Symmetry sectors of spinless fermions on two tetrahedra that share an edge

The bonds ⟨ij⟩ are 1–2, 1–3, 1–4, 2–3, 2–4, 3–4, 3–5, 3–6, 4–5, 4–6, 5–6. N fermions have H = Σ [V nᵢnⱼ − t(cᵢ†cⱼ + cⱼ†cᵢ)]. Enclose the lowest eigenvalue E₀, and find its symmetry, for
  (a) N = 3; t = −1 on 3–4 and 1 elsewhere; V = 4 on 3–4 and 1 elsewhere
  (b) N = 3; t = 3; V = −4
  (c) N = 3; t = 1; V = 3

Bounds are rounded outwards (lower ones down, upper ones up), and the distance from E₀ to the levels of any other sector is rounded down.

(a) Label each site by its occupation, and order the creation operators by site. A symmetry relabels them, and reordering gives a sign. Split the 20 states by their signs under the site swap (1 2)(3 4)(5 6), the site swap (1 5)(2 6)(3 4) and the site swap (1 6)(2 5)(3 4). In a sector, the amplitudes of a few configurations fix the rest, and each row below gives Hψ at one of them.

Sector (+ + +), on 110010: one level, 2.

Sector (+ + −), on 111000, 101100, 101010: [[2, 2, 0], [2, 7, −2], [0, −2, 1]]. Each diagonal entry, less the sizes of the rest of its row, gives the start of a Gershgorin disc: 0, 3, −1. So no level is below −1.

Sector (+ − +), on 111000, 101100, 101001: [[2, 2, 0], [2, 7, −2], [0, −2, 1]]. Gershgorin's discs start at 0, 3, −1. So no level is below −1.

Sector (+ − −), on 110010, 101010, 101001: [[2, −2, 2], [−2, 3, −2], [2, −2, 3]]. Gershgorin's discs start at −2, −1, −1. So no level is below −2.

Sector (− + +), on 101100, 101010, 101001: [[5, −2, −2], [−2, 1, −2], [−2, −2, 1]]. Its characteristic polynomial is x³ − 7x² − x + 39 = (x − 3)(x² − 4x − 13). The lowest root is 2 − √17 ≈ −2.1231.

Sector (− + −), on 111000, 110010, 101001: [[4, −2, 0], [−2, 0, −2], [0, −2, 3]]. Its polynomial is x³ − 7x² + 4x + 28. At x = −1.59 − u, it is −(u³ + 11.77u² + 33.8443u + 0.0763…), which has no zero for u ≥ 0, and at x = −1.58 it has the other sign, about 0.26. So the lowest root lies between −1.59 and −1.58.

Sector (− − +), on 111000, 110010, 101010: [[4, −2, 0], [−2, 0, −2], [0, −2, 3]]. Its polynomial is that of (− + −).

Sector (− − −), on 101100: one level, 5.

So E₀ = 2 − √17 ≈ −2.1231, in sector (− + +). Every level of the other sectors is at least 0.12 higher. A bound from the fully symmetric sector alone would have been false.

(b) Split the 20 states by their signs under the site swap (1 2)(3 4)(5 6), the site swap (1 5)(2 6)(3 4) and the site swap (1 6)(2 5)(3 4).

Sector (+ + +), on 110010: one level, −1.

Sector (+ + −), on 111000, 101100, 101010: [[−9, 6, 0], [6, −9, −6], [0, −6, −5]]. Gershgorin's discs start at −15, −21, −11. So no level is below −21.

Sector (+ − +), on 111000, 101100, 101001: [[−9, 6, 0], [6, −9, −6], [0, −6, −5]]. Gershgorin's discs start at −15, −21, −11. So no level is below −21.

Sector (+ − −), on 110010, 101010, 101001: [[−1, −6, 6], [−6, −11, −6], [6, −6, −11]]. Its polynomial is x³ + 23x² + 35x − 1139 = (x + 17)(x² + 6x − 67). The factor x² + 6x − 67 first vanishes at −3 − 2√19 ≈ −11.72. The lowest root is −17.

Sector (− + +), on 101100, 101010, 101001: [[−15, −6, −6], [−6, −5, −6], [−6, −6, −5]]. Its polynomial is x³ + 25x² + 67x − 93 = (x − 1)(x² + 26x + 93). The lowest root is −13 − 2√19 ≈ −21.7178.

Sector (− + −), on 111000, 110010, 101001: [[−15, −6, 0], [−6, −7, −6], [0, −6, −11]]. Gershgorin's discs start at −21, −19, −17. So no level is below −21.

Sector (− − +), on 111000, 110010, 101010: [[−15, −6, 0], [−6, −7, −6], [0, −6, −11]]. Gershgorin's discs start at −21, −19, −17. So no level is below −21.

Sector (− − −), on 101100: one level, −15.

So E₀ = −13 − 2√19 ≈ −21.7178, in sector (− + +). Every level of the other sectors is at least 0.71 higher. A bound from the fully symmetric sector alone would have been false.

(c) Split the 20 states by their signs under the site swap (1 2)(3 4)(5 6), the site swap (1 5)(2 6)(3 4) and the site swap (1 6)(2 5)(3 4).

Sector (+ + +), on 110010: one level, 4.

Sector (+ + −), on 111000, 101100, 101010: [[10, 2, 0], [2, 10, −2], [0, −2, 7]]. Gershgorin's discs start at 8, 6, 5. So no level is below 5.

Sector (+ − +), on 111000, 101100, 101001: [[10, 2, 0], [2, 10, −2], [0, −2, 7]]. Gershgorin's discs start at 8, 6, 5. So no level is below 5.

Sector (+ − −), on 110010, 101010, 101001: [[4, −2, 2], [−2, 5, −2], [2, −2, 5]]. Its polynomial is x³ − 14x² + 53x − 60 = (x − 3)(x² − 11x + 20). The lowest root is 11/2 − √41/2 ≈ 2.2984.

Sector (− + +), on 101100, 101010, 101001: [[8, −2, −2], [−2, 7, −2], [−2, −2, 7]]. Gershgorin's discs start at 4, 3, 3. So no level is below 3.

Sector (− + −), on 111000, 110010, 101001: [[8, −2, 0], [−2, 2, −2], [0, −2, 5]]. Its polynomial is x³ − 15x² + 58x − 28. At x = 0.56 − u, it is −(u³ + 13.32u² + 42.1408u + 0.0483…), and at x = 0.57 it is about 0.37. So the lowest root lies between 0.56 and 0.57.

Sector (− − +), on 111000, 110010, 101010: [[8, −2, 0], [−2, 2, −2], [0, −2, 5]]. Its polynomial is that of (− + −).

Sector (− − −), on 101100: one level, 8.

So 0.56 ≤ E₀ ≤ 0.57, in sectors (− + −) and (− − +). Every level of the other sectors is at least 1.72 higher. A bound from the fully symmetric sector alone would have been false.